Heat-bath dynamics of the paths of a 4-state Markov chain

A doubly infinite sequence of the letters a, b, c, d is a stationary Markov chain, whose transition matrix is [[2,0,1,1], [2,0,2,0], [1,1,1,1], [0,1,2,1]]/4. At rate 1 each site is redrawn given all the others. Bound the generator's gap Δ in equilibrium.

All bounds are rounded outwards (lower ones down, upper ones up). The percentage width comes from the printed bounds, as does the percentage after “at least”, which is rounded down.

Minus the generator is H = Σhᵢ, with projectors hᵢ = 1 − (conditional average over site i). In each context, with a dot for that site, the odds of a:b:c:d are
4:0:1:0 in a·a
0:0:1:1 in a·b c·b
2:0:1:2 in a·c
2:0:1:1 in a·d
2:0:1:0 in b·a
1:0:1:0 in b·c b·d
2:2:1:0 in c·a
1:2:1:2 in c·c
1:0:1:1 in c·d
0:1:1:0 in d·a
0:0:2:1 in d·b d·d
0:1:1:1 in d·c
Elsewhere its value is forced.
The moves connect all fillings of 2 or more sites, so only constants are invariant.

Path coupling gives Δ ≥ κ if a one-site difference between two copies always heals faster, by κ, than it spreads. The same update rule extends to forbidden configurations, so the copies may pass through those. The difference heals at rate 1, and spreads at the total variation by which it shifts a neighbour's law. When the site beyond is a, b, c, d, that is:
difference | left | right | worst total
a/b | 4/5, 2/3, 4/5, 1/2 | 2/15, 1/2, 2/5, 1/4 | 13/10
a/c | 2/5, 1/6, 1/3, 1/3 | 2/5, 0, 1/3, 1/6 | 4/5
a/d | 3/10, 1/6, 7/15, 1/2 | 4/5, 1/6, 7/15, 1/2 | 13/10
b/c | 2/5, 1/2, 1/2, 1/3 | 2/5, 1/2, 2/3, 1/3 | 7/6
b/d | 1/2, 1/2, 1/3, 0 | 2/3, 1/3, 2/3, 1/2 | 7/6
c/d | 3/20, 0, 1/3, 1/3 | 2/5, 1/6, 1/6, 1/3 | 11/15
So κ = 1 − 13/10 = −3/10, which fails.

H² is H plus anticommutators, and only nearby ones can be negative. They obey {hᵢ,hⱼ} ≥ −c(hᵢ + hⱼ), with c the largest canonical correlation below 1 between the two sites, given the rest. The leading cases, one for each nonzero value:
context | joint weights | c²
a··a | [[8,0,2,0], [0,0,0,0], [2,2,1,0], [0,2,2,0]] | 2500x² − 1225x + 36 = 0, x = (49 + 5√73)/200
a··c | [[4,0,2,4], [0,0,0,0], [1,2,1,2], [0,2,2,2]] | 4500x² − 1350x + 29 = 0, x = (45 + 17√5)/300
a··d | [[4,0,2,2], [0,0,0,0], [1,0,1,1], [0,0,2,1]] | 1800x² − 345x + 1 = 0, x = (23 + √497)/240
b··a | [[4,0,1,0], [0,0,0,0], [2,2,1,0], [0,0,0,0]] | 4/15
b··c | [[2,0,1,2], [0,0,0,0], [1,2,1,2], [0,0,0,0]] | 37/180
c··a | [[4,0,1,0], [4,0,2,0], [2,2,1,0], [0,2,2,0]] | 900x² − 415x + 17 = 0, x = 0.416
c··c | [[2,0,1,2], [2,0,2,0], [1,2,1,2], [0,2,2,2]] | 16200x³ − 6822x² + 563x − 8 = 0, x = 0.316
d··a | [[0,0,0,0], [2,0,1,0], [2,2,1,0], [0,1,1,0]] | 135x² − 42x + 2 = 0, x = (7 + √19)/45
d··c | [[0,0,0,0], [1,0,1,0], [1,2,1,2], [0,1,1,1]] | 81x² − 27x + 1 = 0, x = (3 + √5)/18
d··d | [[0,0,0,0], [2,0,2,0], [2,0,2,2], [0,0,2,1]] | 324x² − 81x + 4 = 0, x = (9 + √17)/72
So c ≤ 0.678: H² ≥ (1 − 2c)H has coefficient −0.356 and fails.

The transfer matrix on a, b, c, d is [[2,0,1,1], [2,0,2,0], [1,1,1,1], [0,1,2,1]]/4. From (4x + 1)(x − 1)(16x² − 4x + 1) = 0 its top eigenvalue is 1, with left vector (20, 9, 22, 14) and right (1, 1, 1, 1). So P(aa) = 2/13, P(ac) = 1/13, P(ad) = 1/13, P(ba) = 9/130, P(bc) = 9/130, P(ca) = 11/130, P(cb) = 11/130, P(cc) = 11/130, P(cd) = 11/130, P(db) = 7/130, P(dc) = 7/65, P(dd) = 7/130.

Upper bounds. A test function Σₓe^(ikx)uₓ gives Δ ≤ f/S, its Dirichlet form over its variance, per site. Below, [w] is 1 where the string w occurs and 0 elsewhere. For u = [a] at k = 0, f sums probability × rate × |change|² over one direction of each move that contributes: a(c→a)a 1/52 × 4/5 × 1; a(c→a)c 1/52 × 2/5 × 1; a(c→a)d 1/52 × 1/2 × 1; a(d→a)c 1/26 × 2/5 × 1; a(d→a)d 1/52 × 1/2 × 1; b(c→a)a 9/520 × 2/3 × 1; b(c→a)c 9/520 × 1/2 × 1; b(c→a)d 9/520 × 1/2 × 1; c(b→a)a 11/260 × 2/5 × 1; c(b→a)c 11/260 × 1/6 × 1; c(c→a)a 11/520 × 2/5 × 1; c(c→a)c 11/520 × 1/6 × 1; c(c→a)d 11/520 × 1/3 × 1; c(d→a)c 11/260 × 1/6 × 1; c(d→a)d 11/520 × 1/3 × 1. S is the Fourier sum of the covariances at all distances, and both come from unrounded values. The best few distinct bounds from each length of string, with k the best multiple of π/2 or π/3 for each u:
u | mean | covariance at distance 0, 1, … | k | S | f | Δ ≤
[a] | 4/13 | 36/169, 10/169, 1/676 | 0 | 716/2197 | 747/5200 | 0.441
[b] | 9/65 | 504/4225, −81/4225, −63/33800 | π | 72/455 | 17/200 | 0.538
[a] − [d] | 6/65 | 2174/4225, 1033/8450, −93/33800 | 0 | 0.734 | 0.358 | 0.488
[b] − [c] | −1/5 | 142/325, −71/650, 71/2600 | π | 142/195 | 0.353 | 0.485
[aa] | 2/13 | 22/169, 9/169, 5/338 | 0 | 582/2197 | 183/1300 | 0.532
[cb] | 11/130 | 0.0775, −121/16900, 231/67600 | π | 187/1820 | 0.0828 | 0.806
Optimizing u on 2, 3, 4, 5 sites (8, 26, 81, 254 parameters, 0.3 s) gives Δ ≤ 0.383, 0.3642, 0.3633, 0.3631 at k = 7π/24.

Lower bounds. Let εₘ be the least nonzero level of m consecutive terms with the worst fixed boundary. Terms more than 1 apart commute, so their products are ≥ 0, and ‖h‖ ≤ 1. Squaring the block and adding its translates, as Knabe did, then gives Δ ≥ (mεₘ − 1)/(m − 1). Gosset and Mozgunov's weights j(m + 1 − j) on the terms give (35/32)(ε₅ − 1/7) at m = 5. A semidefinite program also finds a γ for which H² − γH splits into positive m-term pieces and positive distant products, so Δ ≥ γ.
m | largest matrix | εₘ ≥ | that boundary | Knabe | Gosset–Mozgunov | unknowns in the program | γ | seconds
2 | 12 | 0.3227 | a…a | none | none | 30 | 0.0779 | 0.09
3 | 38 | 0.3129 | a…a | none | 0.0179 | 417 | 0.338 | 0.3
4 | 119 | 0.3226 | b…a | 0.0968 | 0.145 | 4491 | 0.3612 | 19
5 | 373 | 0.3290 | b…a | 0.161 | 0.203 | – | not run | 0.5

So 0.3612 ≤ Δ ≤ 0.3631, a width of 0.52% of the upper bound. The level ε₅ ≤ 0.3291, with <1, 4, 21, 47, 28% of its energy on successive terms, lies at least 8.8% below Δ: the ends put it inside the bulk gap.